Testing the textbook uncertainty estimate for a Coulomb-plus-quadratic potential in three dimensions

(a) A particle in three dimensions has H = −∇² + V with V = r²/4 − 6/r (ħ²/2m = 1). E₀ is its lowest energy. The kinetic energy here is at least (9/4)/⟨r²⟩. Let C be the minimum over s > 0 of F = 9/(4s²) + V(s). Prove or refute the claim E₀ ≥ C.
(b) As in (a), with V = 4r² − 6/r.
(c) As in (a), with V = 9r² − 6/r.

Bounds, including those on C, are rounded outwards (lower ones down, upper ones up). Gaps and percentages come from the rounded numbers as printed.

(a) The ground state has no node, so work among radial states. Here ∇²ψ = ψ″ + 2ψ′/r, with weight r².

Jensen's inequality would settle it if V were convex in r², but −6/r is concave in it. Here F = s²/4 − 6/s + 9/(4s²), and
  s²(F + 31/8) = s⁴/4 + 31s²/8 − 6s + 9/4 = (s − 3/4)²(s²/4 + 3s/8 + 175/64) + (25/16)(s − 27/40)² ≥ 0
while F(2/3) = 1/9 − 9 + 81/16 = −551/144 < −3.8263. So C is at most that, and at least −31/8 = −3.875.

The state ψ = e^(−ar) has ⟨rⁿ⁺¹⟩/⟨rⁿ⟩ = (n + 3)/(2a), and kinetic energy a². So ⟨H⟩ = a² + 3/(4a²) − 6a, which has a minimum near a = 3.03, and a = 3 gives E₀ ≤ 9 + 1/12 − 18 = −107/12 < −8.9166. That is less than C, so the claim is false.

A valid lower bound. For real W(r), integrating ‖ψ′ + Wψ‖² by parts gives H = A†A + U, with A = d/dr + W and U = V + div W − W², where div W = W′ + 2W/r (it is enough to treat ψ that vanish near r = 0). As A†A ≥ 0, E₀ ≥ inf U, and a number lies under U if the difference can be written with no negative term. With W = br + a, U = (1/4 − b²)r² − 2abr + 3b − a² + (2a − 6)/r, and inf U is largest near a = 3.00 and b = 0.0411. For W = r/20 + 3,
  div W = 3/20 + 6/r and W² = r²/400 + 3r/10 + 9
  U = 99r²/400 − 3r/10 − 177/20
  U + 1967/220 = 99r²/400 − 3r/10 + 1/11 = (99/400)(r − 20/33)² ≥ 0
so E₀ ≥ −1967/220 > −8.9410.

So −8.9410 ≤ E₀ ≤ −8.9166, a gap of 0.27% of the kinetic energy (9.16). Numerically (uncertified) E₀ ≈ −8.91797. On the same scale the lower bound misses it by 0.25%, and the upper by 0.015%. C ≈ −3.86386 lies above the numerical E₀ by 55% of that scale.

(b) Jensen's inequality would settle it if V were convex in r², but −6/r is concave in it. Here F = 4s² − 6/s + 9/(4s²), and
  s²(F + 58/25) = 4s⁴ + 58s²/25 − 6s + 9/4 = (s − 3/5)²(4s² + 24s/5 + 66/25) + 4(s − 57/100)² ≥ 0
while F(3/5) = 36/25 − 10 + 25/4 = −231/100 = −2.31. So C is at most that, and at least −58/25 = −2.32.

The state ψ = e^(−ar) has ⟨rⁿ⁺¹⟩/⟨rⁿ⟩ = (n + 3)/(2a), and kinetic energy a². So ⟨H⟩ = a² + 12/a² − 6a, which has a minimum near a = 3.33, and a = 7/2 gives E₀ ≤ 49/4 + 48/49 − 21 = −1523/196 < −7.770. That is less than C, so the claim is false.

A valid lower bound. With W = kr + b + a/r, U = (4 − k²)r² − 2bkr − 2ak − b² + 3k + (−2ab + 2b − 6)/r + (a − a²)/r², and inf U is largest near a = 0.00798, b = 2.92 and k = 0.725. For W = 3r/4 + 35/12 + 1/(100r),
  div W = 9/4 + 35/(6r) + 1/(100r²) and W² = 9r²/16 + 35r/8 + 30679/3600 + 7/(120r) + 1/(10000r²)
  U = 55r²/16 − 35r/8 − 22579/3600 − 9/(40r) + 99/(10000r²)
  r²(U + 201/25) = 55r⁴/16 − 35r³/8 + 1273r²/720 − 9r/40 + 99/10000 = (r − 1/10)²[(55/16)(r − 59/110)² + 19/17600] + 89r²/14400 + 79r/8000 ≥ 0
so E₀ ≥ −201/25 = −8.04.

So −8.040 ≤ E₀ ≤ −7.770, a gap of 2.5% of the kinetic energy (10.9). Numerically (uncertified) E₀ ≈ −7.8687. On the same scale the lower bound misses it by 1.6%, and the upper by 0.91%. C ≈ −2.3134 lies above the numerical E₀ by 51% of that scale.

(c) Jensen's inequality would settle it if V were convex in r², but −6/r is concave in it. Here F = 9s² − 6/s + 9/(4s²), and
  s²(F + 5/6) = 9s⁴ + 5s²/6 − 6s + 9/4 = 9(s² − 1/4)² + (16/3)(s − 9/16)² ≥ 0
while F(1/2) = 9/4 − 12 + 9 = −3/4 = −0.75. So C is at most that, and at least −5/6 > −0.84.

The state ψ = e^(−ar) has ⟨rⁿ⁺¹⟩/⟨rⁿ⟩ = (n + 3)/(2a), and kinetic energy a². So ⟨H⟩ = a² + 27/a² − 6a, which has a minimum near a = 3.59, and a = 7/2 gives E₀ ≤ 49/4 + 108/49 − 21 = −1283/196 < −6.54. That is less than C, so the claim is false.

A valid lower bound. With W = kr + b + a/r, U = (9 − k²)r² − 2bkr − 2ak − b² + 3k + (−2ab + 2b − 6)/r + (a − a²)/r², and inf U is largest near a = 0.0129, b = 2.87 and k = 1.40. For W = 11r/8 + 23/8 + 1/(80r),
  div W = 33/8 + 23/(4r) + 1/(80r²) and W² = 121r²/64 + 253r/32 + 83/10 + 23/(320r) + 1/(6400r²)
  U = 455r²/64 − 253r/32 − 167/40 − 103/(320r) + 79/(6400r²)
  r²(U + 209/30) = 455r⁴/64 − 253r³/32 + 67r²/24 − 103r/320 + 79/6400 = (455/64)(r² − 253r/455 + 1/24)² + 129r²/116480 + 29r/3840 + 1/921600 ≥ 0
so E₀ ≥ −209/30 > −6.97.

So −6.97 ≤ E₀ ≤ −6.54, a gap of 3.5% of the kinetic energy (12.4). Numerically (uncertified) E₀ ≈ −6.727. On the same scale the lower bound misses it by 2.0%, and the upper by 1.5%. C ≈ −0.785 lies above the numerical E₀ by 48% of that scale.